NH₃⁹⁺ as a rectangle: a lower bound from the local energy, built term by term

An electron moves around these fixed nuclei, with positions (x, y, z) in bohr:
  1: charge 7 at (0.002, 0.002, 0)
  2: charge 1 at (0.002, −0.278, 0)
  3: charge 1 at (−0.39, 0.002, 0)
  4: charge 1 at (−0.39, −0.278, 0)
E is the ground-state energy. In atomic units, without the constant repulsion between the nuclei, H = −∇²/2 + V, where V is the sum over the nuclei of −(charge)/(distance from the nucleus). Write Δ for ∇².
A variational calculation with many Gaussians gives E ≈ −32.631 (computed). The task is to prove a lower bound without a basis set.

Terms that are alike share a coefficient, and are written as sums:
  Σ is over all the nuclei
  Σ_A is over nucleus 1
  Σ_B is over nucleus 2
  Σ_C is over nucleus 3
  Σ_D is over nucleus 4
  Σ_K is over the pair (1, 2), 0.28 apart
  Σ_L is over the pair (3, 4), 0.28 apart
  Σ_M is over the pair (1, 3), 0.39 apart
  Σ_N is over the pair (2, 4), 0.39 apart
  Σ_O is over the pair (1, 4), 0.48 apart
  Σ_P is over the pair (2, 3), 0.48 apart
Inside a sum, a is the electron's distance from the first nucleus and b from the second. So |∇a| = 1 and Δa = 2/a, and c = ∇a·∇b is the cosine of the angle between the directions to the two nuclei. Also r² = x² + y² + z².

The local energy of φ = exp(−S) is
  W = Hφ/φ = V + ΔS/2 − |∇S|²/2.
For any state ψ, integration by parts gives ⟨ψ|H − W|ψ⟩ = ∫|∇ψ − ψ∇φ/φ|²/2 ≥ 0, so E ≥ inf W (Barta's inequality). Here S must be finite inside the region. It may have cusps, but no kink across a surface, which would add a delta function to W. W is concave in the coefficients of S, so optimizing them is a convex problem with one constraint for each configuration, and only a few constraints are active. Adding a multiple of f to S changes W at the rate Δf/2 − ∇S·∇f. It can raise the best bound by at most its coefficient times the sum of these rates, weighted by the active constraints' Lagrange multipliers. Limits are for ε → 0⁺. Where W diverges, the constraint is that its leading coefficient is not negative, and the rates are those of that coefficient. The rates use the printed coefficients. Multipliers and optimized values are only computed. The multipliers add up to 1, apart from those where W diverges, and negligible ones are left out. “Proved” means that W ≥ the bound was verified for all configurations by interval arithmetic on boxes, with 1/r as a coordinate far away, and with each pole bounded through its coefficient. Proved bounds are rounded down, and the gaps and their percentages come from the bounds and E as printed.

Start with S = α Σ_A(a) + β Σ_B(a) + γ Σ_C(a) + δ Σ_D(a), a product of orbitals on all the nuclei. W's poles at the nuclei must not be negative, so α ≥ 7, β ≥ 1, γ ≥ 1 and δ ≥ 1. But far away all the ∇a are parallel, so |∇S|² tends to at least 100, and the best bound is only −50. S needs each cusp only near its own nucleus.

Each new term comes from a scan of simple ones, with additive constants sized from the variational calculation. Every candidate in turn is added, with all the coefficients roughly optimized, and one is picked by how close its bound comes to the computed E, with a penalty for a long formula. The other candidates shown are sampled afterwards, favouring those that gain, but leaving out any that beat it or nearly tie. Pairs of the candidates shown are tried too, though some may be skipped. A pair is kept only if it looks clearly better than those tried that include the term picked and have no tiny coefficient. The search also tries dropping a term that it added earlier, or changing any additive constant in it. These tries are reported only when they are adopted.

Round 1. About 430 candidates are tried for a term ηf, including these:
  f = y/√(0.01 + r²), Δf = 3r²y/((0.01 + r²)²√(0.01 + r²)) − 5y/((0.01 + r²)√(0.01 + r²)).
  f = Σ_L(ab/(a + b)), Δf = Σ_L(2a/(b(a + b)) + 2b/(a(a + b)) + 2c/(a + b) − 2a(2 + c)/(a + b)² − 2b(2 + c)/(a + b)² + 4ab(1 + c)/(a + b)³).
  f = Σ_M(a/(0.2 + b)), Δf = Σ_M(2/(a(0.2 + b)) − 2a/(b(0.2 + b)²) − 2c/(0.2 + b)² + 2a/(0.2 + b)³).
  f = xy/(0.1 + r²), Δf = 8r²xy/(0.1 + r²)³ − 14xy/(0.1 + r²)².
  f = ln(10 Σ_A(exp(−4a)) + Σ_B(exp(−4a)) + Σ_C(exp(−4a)) + Σ_D(exp(−4a))).
  f = Σ_L(ln(a + b)), Δf = Σ_L(2/(a(a + b)) + 2/(b(a + b)) − 2(1 + c)/(a + b)²).
With all the coefficients optimized again:
  f | best η | bound
  y/√(0.01 + r²) | no gain (meaning under about 1% of what is left to gain)
  Σ_L(ab/(a + b)) | 1.0 | −44.6
  Σ_M(a/(0.2 + b)) | −0.37 | −42.7
  xy/(0.1 + r²) | no gain
  ln(10 Σ_A(exp(−4a)) + Σ_B(exp(−4a)) + Σ_C(exp(−4a)) + Σ_D(exp(−4a))) | −1.1 | −33.2
  Σ_L(ln(a + b)) | 0.066 | −46.7
Keep ln(10 Σ_A(exp(−4a)) + Σ_B(exp(−4a)) + Σ_C(exp(−4a)) + Σ_D(exp(−4a))), so that S = α Σ_A(a) + β Σ_B(a) + γ Σ_C(a) + δ Σ_D(a) + η ln(10 Σ_A(exp(−4a)) + Σ_B(exp(−4a)) + Σ_C(exp(−4a)) + Σ_D(exp(−4a))).
With η = −1.06, δ = 0.08, γ = 0.04, β = 0.11 and α = 3.13, E ≥ −33.19 is proved, which leaves a gap of 0.56 to the computed E.
At the optimum, the active constraints are:
  (1) (−0.05, −0.09, 0.16), 0.19 from nucleus 1: multiplier 0.59
  (2) (0.026, 0.095, 0.001), 0.096 from nucleus 1: multiplier 0.37
  (3) (−0.01, −0.33, 0), 0.053 from nucleus 2: multiplier 0.04

Round 2. About 420 candidates are tried for a term ζf, including these:
  f = Σ_C(a²/(0.5 + a)), Δf = Σ_C(6/(0.5 + a) − 6a/(0.5 + a)² + 2a²/(0.5 + a)³).
  f = Σ_P(1/(0.1 + ab)), Δf = Σ_P(−2a/(b(0.1 + ab)²) − 2b/(a(0.1 + ab)²) − 2c/(0.1 + ab)² + 2a²/(0.1 + ab)³ + 2b²/(0.1 + ab)³ + 4abc/(0.1 + ab)³).
  f = Σ_K(ln(a + b)), Δf = Σ_K(2/(a(a + b)) + 2/(b(a + b)) − 2(1 + c)/(a + b)²).
  f = Σ_K(ab/(a + b)), Δf = Σ_K(2a/(b(a + b)) + 2b/(a(a + b)) + 2c/(a + b) − 2a(2 + c)/(a + b)² − 2b(2 + c)/(a + b)² + 4ab(1 + c)/(a + b)³).
With all the coefficients optimized again:
  f | rates at (1), (2), (3) | weighted sum | best ζ | bound
  Σ_C(a²/(0.5 + a)) | 0.87, −0.54, −1.8 | 0.24 | 0.33 | −33.10
  Σ_P(1/(0.1 + ab)) | 3.5, 56, −250 | 13 | 0.0012 | −33.17
  Σ_K(ln(a + b)) | −5.6, −13, 6.1 | −7.9 | −0.037 | −32.96
  Σ_K(ab/(a + b)) | −1.07, 0.896, 7.24 | −0.010 | no gain
Keep Σ_K(ln(a + b)), so that S = α Σ_A(a) + β Σ_B(a) + γ Σ_C(a) + δ Σ_D(a) + η ln(10 Σ_A(exp(−4a)) + Σ_B(exp(−4a)) + Σ_C(exp(−4a)) + Σ_D(exp(−4a))) + ζ Σ_K(ln(a + b)).
With ζ = −0.036, η = −1.03, δ = 0.01, γ = 0.1, β = 0.24 and α = 3.273, E ≥ −32.97 is proved, which leaves a gap of 0.34.
At the optimum, the active constraints are:
  (1) (−0.1, −0.06, 0.21), 0.24 from nucleus 1: multiplier 0.58
  (2) (0.03, 0.11, 0), 0.11 from nucleus 1: multiplier 0.29
  (3) (0, −0.13, 0), 0.13 from nucleus 1: multiplier 0.11
  (4) (0.02, −0.002, 0), 0.018 from nucleus 1: multiplier 0.02
  (5) (0.002 + ε, −0.278, 0), on nucleus 2: εW → β − 0.866η + 3.57ζ − 1 (to three digits), multiplier 0.51

Round 3. About 420 candidates are tried for a term κf, including these:
  f = Σ_C(ln(0.05 + a)), Δf = Σ_C(2/(a(0.05 + a)) − 1/(0.05 + a)²).
  f = Σ_M(ln(a + b)), Δf = Σ_M(2/(a(a + b)) + 2/(b(a + b)) − 2(1 + c)/(a + b)²).
  f = Σ_D(a²/(0.2 + a)), Δf = Σ_D(6/(0.2 + a) − 6a/(0.2 + a)² + 2a²/(0.2 + a)³).
  f = Σ_C(ln(0.5 + a)), Δf = Σ_C(2/(a(0.5 + a)) − 1/(0.5 + a)²).
  f = Σ_D(a²/(0.5 + a)), Δf = Σ_D(6/(0.5 + a) − 6a/(0.5 + a)² + 2a²/(0.5 + a)³).
One more from the sample is left out, because its weighted sum of rates is unreliable.
With all the coefficients optimized again:
  f | rates at (1), (2), (3), (4), (5) | weighted sum | best κ | bound
  Σ_C(ln(0.05 + a)) | −0.75, −5.2, −1.9, −12, 0 | −2.4 | −0.014 | −32.92
  Σ_M(ln(a + b)) | −6.5, −4.9, −1.6, 88, 0 | −3.6 | −0.038 | −32.86
  Σ_D(a²/(0.2 + a)) | 1.7, −4.2, 4.1, −2.8, 0 | 0.16 | 0.35 | −32.93
  Σ_C(ln(0.5 + a)) | 0.37, −2.1, −0.37, −5.7, 0 | −0.55 | −0.24 | −32.84
  Σ_D(a²/(0.5 + a)) | 1.5, −3.4, 3.4, −2.1, 0 | 0.22 | 0.18 | −32.94
Keep Σ_C(ln(0.5 + a)), so that S = α Σ_A(a) + β Σ_B(a) + γ Σ_C(a) + δ Σ_D(a) + η ln(10 Σ_A(exp(−4a)) + Σ_B(exp(−4a)) + Σ_C(exp(−4a)) + Σ_D(exp(−4a))) + ζ Σ_K(ln(a + b)) + κ Σ_C(ln(0.5 + a)).
With κ = −0.24, ζ = −0.04, η = −1.04, δ = −0.008, γ = 0.38, β = 0.257 and α = 3.25, E ≥ −32.86 is proved, which leaves a gap of 0.23.
At the optimum, the active constraints are:
  (1) (−0.16, −0.03, 0.14), 0.22 from nucleus 1: multiplier 0.407
  (2) (0.11, 0.08, 0), 0.13 from nucleus 1: multiplier 0.37
  (3) (0, −0.12, 0), 0.12 from nucleus 1: multiplier 0.14
  (4) (0, −0.44, 0), 0.16 from nucleus 2: multiplier 0.08
  (5) (0.009, −0.001, 0), 0.0076 from nucleus 1: multiplier 0.003
  (6) (0.002 + ε, 0.002, 0), on nucleus 1: εW → α − 3.75η + 3.57ζ − 7 (to three digits), multiplier 0.63

Round 4. About 410 candidates are tried for a term νf, including these:
  f = Σ_K(1/(a + b)), Δf = Σ_K(−2/(a(a + b)²) − 2/(b(a + b)²) + 4(1 + c)/(a + b)³).
  f = Σ_O(a/(0.5 + b)), Δf = Σ_O(2/(a(0.5 + b)) − 2a/(b(0.5 + b)²) − 2c/(0.5 + b)² + 2a/(0.5 + b)³).
  f = Σ_A(1/(0.03 + a²)), Δf = Σ_A(8a²/(0.03 + a²)³ − 6/(0.03 + a²)²).
  f = √(0.1 + r²), Δf = 3/√(0.1 + r²) − r²/((0.1 + r²)√(0.1 + r²)).
  f = ln(Σ_A(exp(−15a)) + Σ_B(exp(−15a)) + Σ_C(exp(−15a)) + 2 Σ_D(exp(−15a))).
  f = Σ_N(a/(a + b)), Δf = Σ_N(2/(a(a + b)) − 2(2 + c)/(a + b)² − 2a/(b(a + b)²) + 4a(1 + c)/(a + b)³).
With all the coefficients optimized again:
  f | rates at (1), (2), (3), (4), (5), (6) | weighted sum | best ν | bound
  Σ_K(1/(a + b)) | 29.0, 40.8, −185, 35.7, −1550, −12.8 | −8.9 | −0.0076 | −32.806
  Σ_O(a/(0.5 + b)) | −2.9, −0.11, 2.0, −5.0, 130, 1.0 | −0.32 | −0.13 | −32.824
  Σ_A(1/(0.03 + a²)) | 400, 220, −64, 140, −3200, 0 | 240 | 0.000059 | −32.837
  √(0.1 + r²) | −0.26, 1.1, 2.0, −3.9, 4.5, 0 | 0.28 | 0.047 | −32.834
  ln(Σ_A(exp(−15a)) + Σ_B(exp(−15a)) + Σ_C(exp(−15a)) + 2 Σ_D(exp(−15a))) | 65, 3.6, 19, 25, −1800, −15 | 18 | 0.0029 | −32.814
  Σ_N(a/(a + b)) | −3.8, −0.31, 12, −2.9, 5.2, 0 | −0.20 | no gain
Keep Σ_K(1/(a + b)), so that S = α Σ_A(a) + β Σ_B(a) + γ Σ_C(a) + δ Σ_D(a) + η ln(10 Σ_A(exp(−4a)) + Σ_B(exp(−4a)) + Σ_C(exp(−4a)) + Σ_D(exp(−4a))) + ζ Σ_K(ln(a + b)) + κ Σ_C(ln(0.5 + a)) + ν Σ_K(1/(a + b)).
With ν = −0.008, κ = −0.22, ζ = −0.078, η = −1.03, δ = 0.01, γ = 0.343, β = 0.29 and α = 3.336, E ≥ −32.813 is proved, which leaves a gap of 0.18.
At the optimum, the active constraints are:
  (1) (−0.16, 0.02, 0.16), 0.23 from nucleus 1: multiplier 0.468
  (2) (0.069, 0.004, 0), 0.067 from nucleus 1: multiplier 0.27
  (3) (0.06, −0.53, 0), 0.26 from nucleus 2: multiplier 0.15
  (4) (−0.05, −0.15, 0), 0.14 from nucleus 2: multiplier 0.11
  (5) (0.7/ε, −0.7/ε, 0.2/ε), far away: multiplier 0.002

Round 5. About 410 candidates are tried for a term τf, including these:
  f = Σ_M(1/(a + b)), Δf = Σ_M(−2/(a(a + b)²) − 2/(b(a + b)²) + 4(1 + c)/(a + b)³).
  f = Σ_N((a − b)⁴), Δf = Σ_N(8(a − b)³/a − 8(a − b)³/b + 24(1 − c)(a − b)²).
  f = Σ_M((a − b)²), Δf = Σ_M(12 − 4a/b − 4b/a − 4c).
  f = ln(Σ(exp(−4a))), for which, with m for the sum, ∇m = Σ((−4 exp(−4a))∇a), Δm = Σ((16 − 8/a) exp(−4a)) and Δf = Δm/m − |∇m|²/m².
  f = x/(0.01 + r²), Δf = 8r²x/(0.01 + r²)³ − 10x/(0.01 + r²)².
  f = ln(Σ(exp(−15a))), for which, with m for the sum, ∇m = Σ((−15 exp(−15a))∇a), Δm = Σ((225 − 30/a) exp(−15a)) and Δf = Δm/m − |∇m|²/m².
With all the coefficients optimized again:
  f | rates at (1), (2), (3), (4), (5) | weighted sum | best τ | bound
  Σ_M(1/(a + b)) | 5.6, 19, 9.1, 6.8, 0 | 9.9 | 0.0045 | −32.784
  Σ_N((a − b)⁴) | 0.0076, −0.15, 0.32, 0.38, 0 | 0.053 | no gain
  Σ_M((a − b)²) | 3.1, −10, 0.52, 2.7, 0 | −0.87 | −0.026 | −32.793
  ln(Σ(exp(−4a))) | 3.5, −12, 17, −15, 32 | −0.64 | −0.022 | −32.800
  x/(0.01 + r²) | 11, −1300, 0.15, 64, 0 | −340 | −0.00032 | −32.764
  ln(Σ(exp(−15a))) | 65.8, −104, 57.2, −3.79, 121 | 11 | 0.0022 | −32.791
Keep x/(0.01 + r²), so that S = α Σ_A(a) + β Σ_B(a) + γ Σ_C(a) + δ Σ_D(a) + η ln(10 Σ_A(exp(−4a)) + Σ_B(exp(−4a)) + Σ_C(exp(−4a)) + Σ_D(exp(−4a))) + ζ Σ_K(ln(a + b)) + κ Σ_C(ln(0.5 + a)) + ν Σ_K(1/(a + b)) + τx/(0.01 + r²).
With τ = −0.0003, ν = −0.01, κ = −0.21, ζ = −0.086, η = −1.02, δ = 0.014, γ = 0.335, β = 0.302 and α = 3.3645, E ≥ −32.77 is proved, which leaves a gap of 0.14.
At the optimum, the active constraints with the largest multipliers are:
  (1) (0.08, 0.15, 0), 0.17 from nucleus 1: multiplier 0.498
  (2) (−0.09, −0.13, 0), 0.16 from nucleus 1: multiplier 0.32
  (3) (−0.15, 0.01, 0.13), 0.20 from nucleus 1: multiplier 0.1
  (4) (−0.01, −0.33, 0), 0.053 from nucleus 2: multiplier 0.03

Round 6. About 410 candidates are tried for a term ξf, including these:
  f = Σ_O(1/(0.03 + ab)), Δf = Σ_O(−2a/(b(0.03 + ab)²) − 2b/(a(0.03 + ab)²) − 2c/(0.03 + ab)² + 2a²/(0.03 + ab)³ + 2b²/(0.03 + ab)³ + 4abc/(0.03 + ab)³).
  f = x/(0.1 + r²), Δf = 8r²x/(0.1 + r²)³ − 10x/(0.1 + r²)².
  f = Σ_P(ln(a + b)), Δf = Σ_P(2/(a(a + b)) + 2/(b(a + b)) − 2(1 + c)/(a + b)²).
  f = Σ_K((a − b)²), Δf = Σ_K(12 − 4a/b − 4b/a − 4c).
With all the coefficients optimized again:
  f | best ξ | bound
  Σ_O(1/(0.03 + ab)) | −0.000029 | −32.761
  x/(0.1 + r²) | no gain
  Σ_P(ln(a + b)) | 0.0081 | −32.753
  Σ_K((a − b)²) | −0.054 | −32.739
Keep Σ_K((a − b)²), so that S = α Σ_A(a) + β Σ_B(a) + γ Σ_C(a) + δ Σ_D(a) + η ln(10 Σ_A(exp(−4a)) + Σ_B(exp(−4a)) + Σ_C(exp(−4a)) + Σ_D(exp(−4a))) + ζ Σ_K(ln(a + b)) + κ Σ_C(ln(0.5 + a)) + ν Σ_K(1/(a + b)) + τx/(0.01 + r²) + ξ Σ_K((a − b)²).
With ξ = −0.05, τ = −0.00033, ν = −0.012, κ = −0.19, ζ = −0.095, η = −0.954, δ = 0.01, γ = 0.3276, β = 0.3443 and α = 3.594, E ≥ −32.744 is proved, which leaves a gap of 0.11.

In all, S = 3.594 Σ_A(a) + 0.3443 Σ_B(a) + 0.3276 Σ_C(a) + 0.01 Σ_D(a) − 0.954 ln(10 Σ_A(exp(−4a)) + Σ_B(exp(−4a)) + Σ_C(exp(−4a)) + Σ_D(exp(−4a))) − 0.095 Σ_K(ln(a + b)) − 0.19 Σ_C(ln(0.5 + a)) − 0.012 Σ_K(1/(a + b)) − 0.00033x/(0.01 + r²) − 0.05 Σ_K((a − b)²)
gives E ≥ −32.744. The gap is 0.35% of the binding energy, −E.